Josephson array at offset charge 1/2 on the square lattice with diagonals: moment bootstrap

On the infinite square lattice with diagonals (both diagonals of every square are bonds), each site has a phase θ and an integer charge n = −i∂/∂θ. A site has 4 side bonds and 4 diagonal bonds. With ν = n − 1/2 and θ_ij = θ_i − θ_j,
H = ½ Σ ν_i² − 0.1 Σ_side cos θ_ij − 0.1 Σ_diagonal cos θ_ij.
Bound the ground-state energy per site, e.

Bounds and proved ranges are rounded outwards (lower ends down, upper ends up). Gaps come from the rounded bounds.

A first lower bound is an uncertainty relation. Let C + iS = 0.1 Σ_side exp i(θ − θ_j) + 0.1 Σ_diagonal exp i(θ − θ_j) around a site, so that C² + S² ≤ 0.64. For A = ν − i(0.6)S, A†A ≥ 0 reads ν² ≥ 0.6C − 0.36S². A site's energy is at least ½ν² − ½C ≥ 0.18C² − 0.2C − 0.1152, so e ≥ −0.171. Using instead ν² ≥ 1/4 and C ≤ 0.8 gives −0.275.

Trial states give the upper bounds −0.0177 from a mean-field product with ⟨n⟩ = 0.50 and |⟨exp iθ⟩| = 0.68; −0.0198 from a product of clusters of 4 sites.

The bootstrap works with the moments of a large periodic lattice's ground state, which stays a ground state when averaged over the space group, complex conjugation, the global phase and (θ, ν) → (−θ, −ν). Let 1 be a neighbour of site 0 across a side bond and 2 be a neighbour across a diagonal bond, with a prime for another such neighbour, and average over the choices. Products are Weyl-ordered. Then
e = ½⟨ν²⟩ − 0.2⟨cos(θ₀ − θ₁)⟩ − 0.2⟨cos(θ₀ − θ₂)⟩.
Minimizing this under constraints that the ground state obeys gives a lower bound. For any operators O, the matrix ⟨O†O′⟩ is positive (positivity), and ⟨[H, O]⟩ = 0 (stationarity). As no O can lower the energy, the matrix G(O, O′) = ½⟨O†[H, O′] + O′†[H, O]⟩ is positive too (stability). For example,
⟨[H, ν₀ exp i(θ₀ − θ₁)]⟩ = −0.05 − 0.15⟨cos(θ₁ − θ₁′)⟩ − 0.2⟨cos(θ₁ − θ₂)⟩ − ⟨ν₀ν₁ cos(θ₀ − θ₁)⟩ + ⟨ν₀² cos(θ₀ − θ₁)⟩ + 0.05⟨cos(2θ₀ − 2θ₁)⟩ + 0.15⟨cos(2θ₀ − θ₁ − θ₁′)⟩ + 0.2⟨cos(2θ₀ − θ₁ − θ₂)⟩ = 0
⟨[H, ν₀ exp i(θ₀ − θ₂)]⟩ = −0.05 − 0.2⟨cos(θ₁ − θ₂)⟩ − 0.15⟨cos(θ₂ − θ₂′)⟩ − ⟨ν₀ν₂ cos(θ₀ − θ₂)⟩ + ⟨ν₀² cos(θ₀ − θ₂)⟩ + 0.05⟨cos(2θ₀ − 2θ₂)⟩ + 0.2⟨cos(2θ₀ − θ₁ − θ₂)⟩ + 0.15⟨cos(2θ₀ − θ₂ − θ₂′)⟩ = 0
G(ν, ν) = 0.2⟨cos(θ₀ − θ₁)⟩ + 0.2⟨cos(θ₀ − θ₂)⟩
G(exp(iθ), exp(iθ)) = 1/2
G(ν exp(iθ), ν exp(iθ)) = 1/8 + (3/2)⟨ν²⟩ + 0.2⟨cos(θ₀ − θ₁)⟩ + 0.2⟨cos(θ₀ − θ₂)⟩
G(exp(iθ), ν exp(iθ)) = 1/4 + ⟨ν²⟩

The first rung is positivity for the operators 1, ν₀, and ν_j and exp ±iθ_0j for the 8 neighbours j of site 0. Later rungs add stationarity and stability, which grow with the moments in use, and these groups of operators (not counting any that the first rung has):
phases (25 operators): exp iθ within two steps
doubles (16 operators): exp 2iθ_ij on bonds at site 0
kicks (50 operators): exp iθ_i times 1, ν_i, ν_j or exp iθ_ij on the same bonds
currents (32 operators): ν_i exp ±iθ_ij there
integers: ⟨O†N(N − 1)O′⟩ is positive for phase factors O, as N = n₀ or n₀ + n_j is a whole number
Each dual certificate is checked in interval arithmetic. Its residual is controlled by a priori bounds from ⟨ν²⟩ ≤ 1.1, which holds because e is at most the energy of n = 0.

Each row keeps the earlier constraints. Where there was a choice, the first column shows the gap that each candidate would leave, and the best was taken. Gaps to −0.0198 are relative to the best trial state's gain over the state n = 0, which is 1/8 + 0.0198 = 0.1448.
gap if added | added | moments | largest matrix | e ≥ | gap | seconds (other candidates excluded)
– | first rung | 19 | 26 | −0.1119 | 64% | 0.02
phases 64%, doubles 50%, kicks 36%, currents 37%, integers 58%, stationarity 64%, stability 64% | kicks | 68 | 50 | −0.0720 | 36% | 0.04
phases 35%, doubles 36%, currents 36%, integers 28%, stationarity 35%, stability 36% | integers | 200 | 50 | −0.0606 | 28% | 0.1
phases 26%, doubles 28%, currents 20%, stationarity 26%, stability 26% | currents | 206 | 58 | −0.0491 | 20% | 0.1
phases 17%, doubles 19%, stationarity 20%, stability 20% | phases | 236 | 66 | −0.0450 | 17% | 0.2
doubles 17%, stationarity 17%, stability 17% | stationarity | 236 | 66 | −0.0445 | 17% | 0.2
doubles 17%, stability 17% | stability | 679 | 66 | −0.0437 | 17% | 2
– | doubles | 819 | 74 | −0.0436 | 16% | 3
The last rung has 87 stationarity equations. Its gap is 30% without integers, 20% without currents, 18% without kicks, 18% without phases, 17% without stationarity, 17% without stability and 17% without doubles.

Some optimal moments of the first and last rungs follow. They are uncertified, and quantities at an optimum use their unrounded values. Extremizing a moment on the last rung, with the energy held below the best trial state's, proves a range for it. A dash marks a first-rung moment that isn't in e.
moment | first rung | last rung | proved range
⟨ν²⟩ | 0.16 | 0.32 | 0.27 to 0.41
⟨cos(θ₀ − θ₁)⟩ | 0.48 | 0.50 | 0.34 to 0.56
⟨cos(θ₀ − θ₂)⟩ | 0.49 | 0.50 | 0.36 to 0.56
⟨ν₀ν₁⟩ | – | −0.04 | −0.13 to 0.07
⟨cos(2θ₀ − 2θ₁)⟩ | – | 0.05 | −0.02 to 0.13
At the last optimum, G(exp(iθ), ν exp(iθ))² ≤ G(exp(iθ), exp(iθ)) G(ν exp(iθ), ν exp(iθ)) reads 0.566² ≤ 0.500 × 0.800. In all, −0.0436 ≤ e ≤ −0.0198. Fitted to the last rung's moments, the operator A ≈ ν₀ − 0.19i Σ_side sin θ_0j − 0.13i Σ_diagonal sin θ_0j + 0.096i Σ_side sin 2θ_0j + 0.02i Σ_diagonal sin 2θ_0j has ⟨A†A⟩ = 0.020 before rounding, against 0.32 for its first term alone, so its square is a nearly tight constraint.

With kicks, integers, currents, phases and stationarity added, at other Josephson couplings:
factor | e ≥ | trial state's e | ⟨ν²⟩
1/4 | 0.0913 | 0.0969 | 0.249 to 0.280
1/2 | 0.051 | 0.064 | 0.250 to 0.320
2 | −0.277 | −0.228 | 0.36 to 0.63
4 | −0.821 | −0.773 | 0.62 to 0.89